Ising model on the rectangular lattice, with J₁, J₂, J₅, W and h

The infinite rectangular lattice consists of the integer points (x, y), with metric R² = x² + 2y². Each site has a spin σ = ±1, and H = Σ J σᵢσⱼ + Σ W σᵢσⱼσₖ − Σ h σᵢ, counting each pair once, with couplings labelled by symmetry class. W acts on every image of the straight row (0,0), (1,0), (2,0) (1 per site).

class | R² | example | pairs per site
1 | 1 | (0,0) to (1,0) | 1
2 | 2 | (0,0) to (0,1) | 1
5 | 6 | (0,0) to (2,1) | 2

Bound the ground-state energy per site, E₀, for (J₁, J₂, J₅, W, h) = (4, 1, −1, 1, 8), (4, 2, 2, 1, 20), (6, 3, −1, 1, 8), (3, −1, −1, 1, 4) and (3, 1, 2, 1, 1).

With spatial averages M = ⟨σ⟩, C = ⟨σᵢσⱼ⟩ and T = ⟨σᵢσⱼσₖ⟩, the energy per site is E = J₁C₁ + J₂C₂ + 2J₅C₅ + WT − hM. An inequality that holds in every state of a small cluster can be averaged over all the cluster's symmetry images. That makes it a linear constraint on these moments in any configuration, periodic or not. Below, a, b, c, … are the values on a cluster's sites, in order, and brackets give the classes of their pairs. Each step adds a constraint that the last optimum violates, and minimizes E again. The steps were picked from a wider search, with the final certificate known.

For (4, 1, −1, 1, 8), E = −8M + 4C₁ + C₂ − 2C₅ + T. Term by term, E ≥ −16 at the moments (M, C₁, C₂, C₅, T) = (1, −1, −1, 1, −1).
On the pair a (0,0), b (1,0) [in class 1], L₁ = ⟨(1−a)(1−b)⟩ = 1 − 2M + C₁ ≥ 0. It was −2 at the last optimum; now linear programming gives E ≥ −8 at (1, 1, −1, 1, −1).
On (0,0), (0,1) [in class 2], L₂ = ⟨(1−a)(1−b)⟩ = 1 − 2M + C₂ ≥ 0. It was −2, but (0, −1, −1, 1, −1) still reaches −8.
On the straight row a (0,0), b (1,0), c (2,0), add these lines, whose means follow the arrows:
  a + c → 2M
  ab + bc → 2C₁
  2abc → 2T
Over 2³ states the least sum is −2, so L₃ = 1 + M + C₁ + T ≥ 0. It was −1; now E ≥ −22/3 at (1/3, −1/3, −1/3, 1, −1).
On a (−1,0), b (0,0), c (1,0), d (2,0), e (0,1), add:
  cd → C₁
  −2de → −2C₅
  ae − ce → 0, in a further class 3, with R² = 3
  abc + bcd → 2T
Over 2⁵ states the least sum is −3, so L₄ = 3 + C₁ − 2C₅ + 2T ≥ 0. It was −4/3; now E ≥ −7 at (0, −1, −1, 1, 0).
On the parallelogram a (1,1), b (−1,0), c (0,0), d (0,1) [bc, da in class 1; cd in 2; ab in 5], one of a = b, b ≠ c, c ≠ d, d ≠ a must fail. Their failure rates obey (1 − C₅)/2 + 2(1 + C₁)/2 + (1 + C₂)/2 ≥ 1, or L₅ = 2 + 2C₁ + C₂ − C₅ ≥ 0. It was −2; now E ≥ −20/3 at (1/3, −1/3, −1/3, 1, −1/3).
On a (0,0), b (1,0), c (2,0), d (0,1), add:
  −(a + b + c) → −3M
  ab + bc → 2C₁
  ad → C₂
  −cd → −C₅
  −abc → −T
Over 2⁴ states the least sum is −2, so L₆ = 2 − 3M + 2C₁ + C₂ − C₅ − T ≥ 0. It was −2/3; now E ≥ −13/2 at (1/2, 0, 0, 1, −1/2).
The certificate is E + 13/2 = (23/8)L₁ + (3/4)L₂ + (5/8)L₄ + (1/4)L₆ + (1/2)(1 − C₅), in which no term is negative. From above, a search of periodic cells suggests σ = −1 only where x + 2y ≡ 0 mod 4 (4-site cell). Per cell 2 of 4, 2 of 4 and 0 of 8 pairs are antiparallel, which matches the optimum, so E₀ = −13/2.
Relative to the ordering energy (a uniformly random configuration’s energy minus this one’s), 13/2, the gap went 146%, 23%, 23%, 13%, 7.7%, 2.6%, 0, and dropping one constraint reopens it to 54% (L₁), 23% (L₂), 13% (L₄) or 2.6% (L₆). For general couplings the multipliers are (W + 5h − 2J₁ − 10J₂)/8 on L₁, (2J₂ + W + h − 2J₁)/4 on L₂, (2J₁ + 2J₂ + 3W − h)/8 on L₄, (2J₁ + 2J₂ − W − h)/4 on L₆ and (h − 2J₁ − 2J₂ − 4J₅ − W)/2 on (1 − C₅). Varying J₅ alone, the proof holds for J₅ ≤ −3/4.

For (4, 2, 2, 1, 20), E = −20M + 4C₁ + 2C₂ + 4C₅ + T. With L₁ to L₆, E ≥ −19 at (1, 1, 1, −1, −1).
On (0,0), (2,1) [in class 5], L₇ = ⟨(1−a)(1−b)⟩ = 1 − 2M + C₅ ≥ 0. It was −2; now E ≥ −11 at (1, 1, 1, 1, −1).
On the sites of L₃, add:
  −(a + c) → −2M
  −(ab + bc) → −2C₁
  2abc → 2T
Over 2³ states the least sum is −2, so L₈ = 1 − M − C₁ + T ≥ 0. It was −2, but (1/3, −1/3, −1/3, −1/3, −1) still reaches −11.
On a (0,0), b (1,0), c (2,0), d (0,1), e (2,1), add:
  −(a + c + d + e) − 2b → −6M
  ad + ce → 2C₂
  ae + cd → 2C₅
  de − ac → 0, in a further class 4, with R² = 4
  2abc → 2T
Over 2⁵ states the least sum is −4, so L₉ = 2 − 3M + C₂ + C₅ + T ≥ 0. It was −2/3; now E ≥ −21/2 at (1/2, 0, 0, 0, −1/2).
The certificate is E + 21/2 = (17/4)L₁ + (5/4)L₂ + (13/4)L₇ + (1/4)L₈ + (3/4)L₉. Take σ = −1 only where x − y ≡ 0 mod 4 (4-site cell). Per cell 2 of 4, 2 of 4 and 4 of 8 pairs are antiparallel, which matches the optimum, so E₀ = −21/2.
Relative to the ordering energy, 21/2, the gap went 81%, 4.8%, 4.8%, 0, and dropping one constraint reopens it to 33% (L₁), 7.9% (L₂), 62% (L₇), 4.8% (L₈) or 4.8% (L₉). As C₁ = (1/2)L₁ − (1/2)L₂ − (1/2)L₇ − (1/2)L₈ + (1/2)L₉, any configuration within ε of E₀ has −2ε ≤ C₁ ≤ (2/3)ε.

For (6, 3, −1, 1, 8), E = −8M + 6C₁ + 3C₂ − 2C₅ + T. With L₁ to L₉, E ≥ −33/4 at (1/4, −1/2, −1/2, 1/2, −3/4).
On a (0,0), b (1,0), c (2,0), d (0,1), e (1,1), add:
  −(a + b + d + e) → −4M
  2bc + ab + de → 4C₁
  ad + be → 2C₂
  −2cd → −2C₅
  ae − bd → 0, in class 3
Over 2⁵ states the least sum is −4, so L₁₀ = 2 − 2M + 2C₁ + C₂ − C₅ ≥ 0. It was −1/2; now E ≥ −22/3 at (1/3, −1/3, −1/3, 1/3, −1).
The certificate is E + 22/3 = (17/12)L₁ + (7/6)L₂ + (5/6)L₃ + (1/12)L₄ + (11/6)L₁₀. Take σ = −1 only where x − y ≡ 0 mod 3 (3-site cell). Per cell 2 of 3, 2 of 3 and 2 of 6 pairs are antiparallel, which matches the optimum, so E₀ = −22/3.
Relative to the ordering energy, 22/3, the gap went 13%, 0, and dropping one constraint reopens it to 9.1% (L₁), 2.3% (L₃) or 13% (L₁₀). Dropping just L₂ or L₄ costs nothing. For general couplings the multipliers are (2J₁ − 10J₂ + 8J₅ + 3W + 5h)/12 on L₁, (4J₂ + 4J₅ + 3W + h − 2J₁)/6 on L₂, (2J₁ + 2J₂ + 8J₅ + 3W − h)/6 on L₃, (3W + h − 2J₁ − 2J₂ − 8J₅)/12 on L₄ and (2J₁ + 2J₂ − 4J₅ − 3W − h)/6 on L₁₀. Varying h alone, the proof holds for 7 ≤ h ≤ 13. Below 7 the structure is beaten by σ = −1 only where x + y ≡ 0 mod 2 (2-site cell), with moments (0, −1, −1, −1, 0). Above 13 it is beaten by σ = −1 only where x + 2y ≡ 0 mod 4 (4-site cell), with moments (1/2, 0, 0, 1, −1/2).

For (3, −1, −1, 1, 4), E = −4M + 3C₁ − C₂ − 2C₅ + T. With L₁ to L₁₀, E ≥ −6 at (0, −1, 1, 1, 0).
The certificate is E + 6 = 2L₁ + (1/2)L₄ + (1/2)(1 + C₁) + (1 − C₂) + (1 − C₅). Take σ = −1 only where x ≡ 0 mod 2 (2-site cell). Per cell 2 of 2, 0 of 2 and 0 of 4 pairs are antiparallel, which matches the optimum, so E₀ = −6.
Relative to the ordering energy, 6, dropping one constraint reopens the gap to 21% (L₁) or 5.6% (L₄). The simpler choice of σ = +1 everywhere has moments (1, 1, 1, 1, 1), so the certificate's nonzero terms are L₄ = 4 and 1 + C₁ = 2, and it lies (1/2)·4 + (1/2)·2 = 3 above the lower bound.

For (3, 1, 2, 1, 1), E = −M + 3C₁ + C₂ + 4C₅ + T. With L₁ to L₁₀, E ≥ −8 at (0, −1, −1, −1, 0).
The certificate is E + 8 = L₁ + L₃ + (1 + C₁) + (1 + C₂) + 4(1 + C₅). Take σ = −1 only where x + y ≡ 0 mod 2 (2-site cell). Per cell 2 of 2, 2 of 2 and 4 of 4 pairs are antiparallel, which matches the optimum, so E₀ = −8.
Relative to the ordering energy, 8, dropping one constraint reopens the gap to 8.3% (L₃). Dropping just L₁ costs nothing. As T = (1/2)L₁ + L₃ − (3/2)(1 + C₁), any configuration within ε of E₀ has −(3/2)ε ≤ T ≤ ε.

The searches whose results were kept took 0.7 s.